Closed-form bounds for a C₂₂H₁₆ hydrocarbon with four hexagons in the Hubbard model

The molecule is C₂₂H₁₆, with the SMILES C=CC=Cc1ccc2c(ccc3cc4ccccc4cc32)c1. Its 22 carbons, numbered in that order, have one π orbital each, and the 25 bonds are 1–2–…–21, 5–22, 8–21, 9–22, 12–21 and 14–19. The Hamiltonian is H = −t Σ hᵢⱼ + U Σ nᵢ↑nᵢ↓, where hᵢⱼ = Σσ (c†ᵢσ cⱼσ + h.c.) hops along a bond. Here t = 1 and U = 6, so energies are in units of t.

We bracket E₀, the lowest energy of this finite lattice model with 22 π electrons, from the bond graph and its spectrum. Working figures are rounded, while bounds come from interval arithmetic.

Bounds are rounded outwards (lower ones down, upper ones up), and working figures to the nearest. Gaps and percentages come from the printed bounds, and a percentage after “at least” is rounded down.

The graph is bipartite, with the 11 atoms 1, 3, 5, 7, 9, 11, 13, 15, 17, 19 and 21 on one sublattice and 11 on the other, so by Lieb's theorem the ground state has spin 0. Its adjacency matrix A has no zero eigenvalues, and the eigenvalues are ±x, where y = x² solves y¹¹ − 25y¹⁰ + 265y⁹ − … − 49 = 0. So x = 2.49420, 2.21826, 1.91500, 1.61615, 1.47950, 1.34749, 1.18784, 1.05890, 0.78924, 0.49559 and 0.41679. Dropping the repulsion gives E₀ ≥ −2Σx ≥ −30.038.

At half filling the repulsion equals 3Σ(nᵢ − 1)². Shared equally among each atom's bonds, it leaves 25 dimers, whose lowest states are singlets at w/2 − √(w²/4 + 4), with w the mean of 6/degree over the two ends.

degrees | bonds | w | energy ≥
1 and 2 | 1 | 9/2 | −0.7604
2 and 2 | 7 | 3 | −1.0000
2 and 3 | 13 | 5/2 | −1.1085
3 and 3 | 4 | 2 | −1.2361

These add up to −27.1153. Give each atom all of its repulsion and half of each hop. Its d neighbours act as one orbital with hopping √d/2, so that star's lowest energy is 1.5 − √(2.25 + d). With one of degree 1, 14 of degree 2 and seven of degree 3, E₀ ≥ −0.3028 − 14×0.5616 − 7×0.7913 = −13.7043.

Langer and Mattis's bound splits H − 33 by spin, into two copies of Tσ + 1.5Σsᵢ(nᵢσ − ½), where Tσ is one spin's hopping and sᵢ = 2nᵢ,−σ − 1 = ±1 is conserved. With s the diagonal matrix of those signs, each is at least −½tr√(A² + 2.25 − 1.5(As + sA)). Changing sign on one sublattice reverses only the last term, so by concavity it can be dropped:
E₀ ≥ 33 − tr√(A² + 2.25) ≈ 33 − 2(2.9105 + 2.6778 + 2.4325 + 2.2050 + 2.1069 + 2.0164 + 1.9134 + 1.8361 + 1.6950 + 1.5797 + 1.5568) = −12.8602, and the certified bound is E₀ ≥ −12.861.

For upper bounds, let the two spins fill the negative levels of −A with opposite staggered potentials ±Δ. At Δ = 2.6, with ω = √(x² + Δ²), each eigenvalue ±x contributes −x²/ω to the hopping energy and Δ/ω to the total staggered moment.

x | eigenvalues | ω | x²/ω | Δ/ω
2.49420 | 2 | 3.603 | 1.727 | 0.722
2.21826 | 2 | 3.418 | 1.440 | 0.761
1.91500 | 2 | 3.229 | 1.136 | 0.805
1.61615 | 2 | 3.061 | 0.853 | 0.849
1.47950 | 2 | 2.991 | 0.732 | 0.869
1.34749 | 2 | 2.928 | 0.620 | 0.888
1.18784 | 2 | 2.858 | 0.494 | 0.910
1.05890 | 2 | 2.807 | 0.399 | 0.926
0.78924 | 2 | 2.717 | 0.229 | 0.957
0.49559 | 2 | 2.647 | 0.093 | 0.982
0.41679 | 2 | 2.633 | 0.066 | 0.987

The hopping energy is −15.578, and the moment per atom is m = 0.8778. Each atom's double occupancy is (1 − mᵢ²)/4, and uneven moments only lower the total, so this spin-density wave's repulsion is at most 33(1 − m²) ≈ 7.572, and E₀ ≤ −8.005. A self-consistent unrestricted determinant reaches −8.027, with |n↑ − n↓| = 0.94 (1), 0.89 (2, 3, 4, 6, 7, 10, 11, 13, 15, 16, 17, 18, 20, 22) and 0.84 (5, 8, 9, 12, 14, 19, 21) on the atoms in brackets.

A product of singlets puts the six-electron ground state on the hexagons {5, 6, 7, 8, 9, 22} and {12, 13, 14, 19, 20, 21} (at most −2.6485 each) and the two-electron one on 1–2, 3–4, 10–11, 15–16 and 17–18 (3 − √13 = −0.6056 each). The other eight bonds average to zero, so E₀ ≤ −8.324.

With the product of singlets, −12.861 ≤ E₀ ≤ −8.324, a gap of 55% of that state's binding energy from separate atoms. A matrix-product state of bond dimension 200 reaches −10.229, so at least 41% of that gap is on the upper side. The ground state is also a trial state at any other U′, with energy E₀ + (U′ − 6)D, where D = Σ⟨nᵢ↑nᵢ↓⟩. Langer and Mattis's bound is −19.935 at U′ = 2.5 and −6.890 at U′ = 13.5, so (−6.890 + 10.229)/7.5 ≤ D ≤ (−10.229 + 19.935)/3.5. The mean double occupancy D/22 therefore lies between 0.020 and 0.127.